Weighted cluster bounds for the spinless t–V model on a chain with hexagons and four sites per cell at n = 1/2

Spinless fermions move on an infinite one-dimensional lattice with sites A, B, C and D in each cell. Each cell's bonds, with the far end's cell offset in brackets, are of three types:
  α: A–B
  β: A–C, A–D
  γ: C–D(1), D–C(1)
Coordination numbers are 3 for A, C and D, and 1 for B.

  H = Σ_bonds [−t T_ij + V q_i q_j],

with T_ij = c†_i c_j + h.c. and q_i = n_i − ½. Here t = 1 and V = 1.5. There are n = 1/2 fermions per site, or 2 per cell, and e is the ground-state energy per site. How well do clusters of 2 to 14 sites bound e from below?

Bounds are rounded outwards (lower ones down, upper ones up). Unless stated otherwise, gaps and percentages come from the printed numbers.

Single bonds. First write H as a sum of two-site operators h.
  α, 1 per cell (1 = A, 2 = B): h = −T_12 + 1.5 q_1 q_2. With N = 0 to 2 fermions the lowest levels are 0.375, −1.375 and 0.375.
  β, 2 per cell (1 = A, 2 = C): the same h as α.
  γ, 2 per cell (1 = C, 2 = D): the same h as α.
The minima add, so e ≥ [−1.375 + 2 × (−1.375) + 2 × (−1.375)]/4 ≥ −1.7188.

Upper bounds come from trial states. Uncorrelated sites, filled at random, have energy 0. A Hartree–Fock state in a doubled cell (densities that differ by up to 0.54 on equivalent sites) gives e ≤ −0.8490. Matrix-product states of bond dimension 16, 40 and 100 give e ≤ −0.8594, −0.8624 and −0.8627. A gap is the distance from a lower bound to −0.8627, relative to the energy 0.8627 gained over the uncorrelated sites.

Anderson's clusters. Averaging a ground state over the lattice's symmetries keeps its energy and gives equivalent terms equal means. The equivalent sites are C ~ D. So if a cluster operator h has the same total coefficient, for each type of term, as one cell of H, then 4e = ⟨h⟩, which is at least the lowest level λ of h over all sectors of particle number. Particle–hole symmetry makes a chemical potential unnecessary. A cluster's means refer to the lowest state of h, or to a mixture if there are several. Several clusters (I, II, …) may share h, and then their λ add. In equal sharing, each of them counts once for every symmetric copy that it has per cell. The table gives the lower bound on e when each total is shared equally, and when the shares are optimized. Sites are named by position, so B1 is site B of cell 1.
row | sites | shape | bonds | largest sector | equal weights | optimized | gap | seconds
(a) | A0 B0 C0; A0 C0 D1 | path; path | 1α 1β; 1β 1γ | 3 | −1.1818 | −1.1818 | 37% | <0.1
(b) | A0 B0 C0 D1 | path | 1α 1β 1γ | 6 | −1.1818 | −1.1818 | 37% | <0.1
(c) | A0 B0 C0 D0 C1 | tree | 1α 2β 1γ | 10 | −1.1778 | −1.1378 | 32% | <0.1
(d) | A0 B0 C0 D0 C1 D1 | tree | 1α 2β 2γ | 20 | −1.1357 | −1.1357 | 32% | <0.1
(e) | C0 A1 B1 C1 D1 C2 | tree | 1α 2β 2γ | 20 | −0.9657 | −0.9404 | 9.0% | <0.1
(f) | A0 B0 C0 D0 A1 C1 D1 | 6-ring, one dangling site | 1α 4β 2γ | 35 | −1.1132 | −1.1031 | 28% | <0.1
(g) | A0 C0 A1 B1 C1 D1 C2 | tree | 1α 3β 2γ | 35 | −1.0531 | −0.9389 | 8.8% | 0.1
(h) | A0 B0 C0 D0 A1 B1 C1 D1 | 6-ring, two dangling sites | 2α 4β 2γ | 70 | −1.1031 | −1.1031 | 28% | <0.1
(i) | C0 D0 A1 B1 C1 D1 C2 D2 | tree | 1α 2β 4γ | 70 | −0.9331 | −0.9331 | 8.2% | <0.1
(j) | A0 B0 C0 D0 A1 B1 C1 D1 C2 | 6-ring, three dangling sites | 2α 4β 3γ | 126 | −0.9844 | −0.9273 | 7.5% | 0.3
(k) | A0 C0 D0 A1 B1 C1 D1 A2 C2 D2 | two 6-rings, one dangling site | 1α 6β 4γ | 252 | −1.0242 | −0.9300 | 7.8% | 0.3
(l) | A0 B0 C0 D0 A1 B1 C1 D1 C2 D2 | 6-ring, four dangling sites | 2α 4β 4γ | 252 | −0.9343 | −0.9233 | 7.0% | 0.4
(m) | A0 B0 C0 D0 A1 B1 C1 D1 A2 B2 C2 D2 | two 6-rings, three dangling sites | 3α 6β 4γ | 924 | −0.9247 | −0.9165 | 6.2% | 0.9
(n) | C0 D0 A1 B1 C1 D1 A2 B2 C2 D2 C3 D3 | 6-ring, six dangling sites | 2α 4β 6γ | 924 | −0.9578 | −0.9167 | 6.3% | 0.7
(o) | A0 C0 D0 A1 B1 C1 D1 A2 B2 C2 D2 A3 C3 D3 | three 6-rings, two dangling sites | 2α 8β 6γ | 3432 | −0.9990 | −0.9107 | 5.6% | 3
(p) | A0 B0 C0 D0 A1 B1 C1 D1 A2 B2 C2 D2 C3 D3 | two 6-rings, five dangling sites | 3α 6β 6γ | 3432 | −0.9455 | −0.9102 | 5.5% | 5
With equal weights (f), (g), (h), (j), (k), (l), (n), (o) and (p) each lose to some smaller cluster. Optimized, (l) with 10 sites beats every equal-weight row. At equal size, optimized (g) beats (f), (i) beats (h), (l) beats (k) and (p) beats (o) despite having fewer bonds.

Number the sites as listed, from 1. Row (c) has bonds α 12, β 13 14, γ 45. Its optimized weights round to
  h = −T_12 − 0.51 T_13 − 1.49 T_14 − 2 T_45 + 1.5 q_1 q_2 + 0.78 q_1 q_3 + 2.22 q_1 q_4 + 3 q_4 q_5.
With 0, 1, 2, … fermions the lowest levels are about 1.87, −2.93, −4.551, −4.551, −2.93, 1.87. The proved minimum gives e ≥ −4.5511/4 ≥ −1.1378.

Row (e) has bonds α 23, β 24 25, γ 15 56. Its optimized weights round to
  h = −T_23 − 0.7 T_24 − 1.3 T_25 − 2(T_15 + T_56)/2 + 1.5 q_2 q_3 + 0.55 q_2 q_4 + 2.45 q_2 q_5 + 3(q_1 q_5 + q_5 q_6)/2.
The levels are about 1.87, −2.43, −3.715, −3.762, −3.715, −2.43, 1.87. The proved minimum gives e ≥ −3.7616/4 = −0.9404.

Row (j) has bonds α 12 56, β 13 14 57 58, γ 38 47 89. In its certificate, h is the sum over rows of the coefficient times the average of the operators.
operators | equal share | mean at equal shares (uncertified) | optimized coefficient, rounded
T_ij on α bonds, total −1:
  T_12 | 1/2 | 0.74 | −0.6
  T_56 | 1/2 | 0.88 | −0.4
T_ij on β bonds, total −2:
  T_13 | 1/4 | 0.49 | −0.63
  T_14 | 1/4 | 0.31 | −0.45
  T_57 | 1/4 | 0.32 | −0.14
  T_58 | 1/4 | 0.26 | −0.78
T_ij on γ bonds, total −2:
  T_38 | 1/3 | 0.55 | −1.01
  T_47 | 1/3 | 0.88 | −0.06
  T_89 | 1/3 | 0.73 | −0.93
q_i q_j on α bonds, total 1.5:
  q_1 q_2 | 1/2 | −0.17 | 1.45
  q_5 q_6 | 1/2 | −0.21 | 0.05
q_i q_j on β bonds, total 3:
  q_1 q_3 | 1/4 | −0.11 | 0.8
  q_1 q_4 | 1/4 | −0.06 | 0.36
  q_5 q_7 | 1/4 | −0.07 | 0.4
  q_5 q_8 | 1/4 | −0.05 | 1.44
q_i q_j on γ bonds, total 3:
  q_3 q_8 | 1/3 | −0.12 | 1.83
  q_4 q_7 | 1/3 | −0.21 | −0.16
  q_8 q_9 | 1/3 | −0.17 | 1.33
The levels are about 1.87, −1.53, −3.32, −3.710, −3.709, −3.709, −3.710, −3.32, −1.53, 1.87. The proved minimum gives e ≥ −3.7096/4 = −0.9274. A separate certificate, not shown, has less rounded coefficients, and its own minimum over all particle numbers gives −0.9273. Equal weights let ⟨T_47⟩ exceed ⟨T_38⟩ by 0.33, and the optimum brings both to about 0.60.

Reweighting (j) gains 0.0571, or 47% of its gap at equal weights. By the unrounded bounds of separate runs, reweighting only T_ij gives 61% of that gain and only q_i q_j gives 36%.

The gap 0.0646 of (j) splits among the terms of H by the difference of their uncertified means:
term | coefficient per site | mean in the bound | in the best trial state | part of the gap
T_ij on α bonds | −0.25 | 0.7699 | 0.7883 | −0.0046
T_ij on β bonds | −0.5 | 0.3762 | 0.3556 | 0.0103
T_ij on γ bonds | −0.5 | 0.5997 | 0.5181 | 0.0408
q_i q_j on α bonds | 0.375 | −0.1889 | −0.1941 | −0.0020
q_i q_j on β bonds | 0.75 | −0.0899 | −0.0834 | 0.0049
q_i q_j on γ bonds | 0.75 | −0.1449 | −0.1247 | 0.0152

Result: −0.9102 ≤ e ≤ −0.8627, a gap of 5.5%. The lower bound comes from row (p), by a separate certificate that is not shown. The best mean-field energy found, −0.8490, is too high by 0.0137 to 0.0612.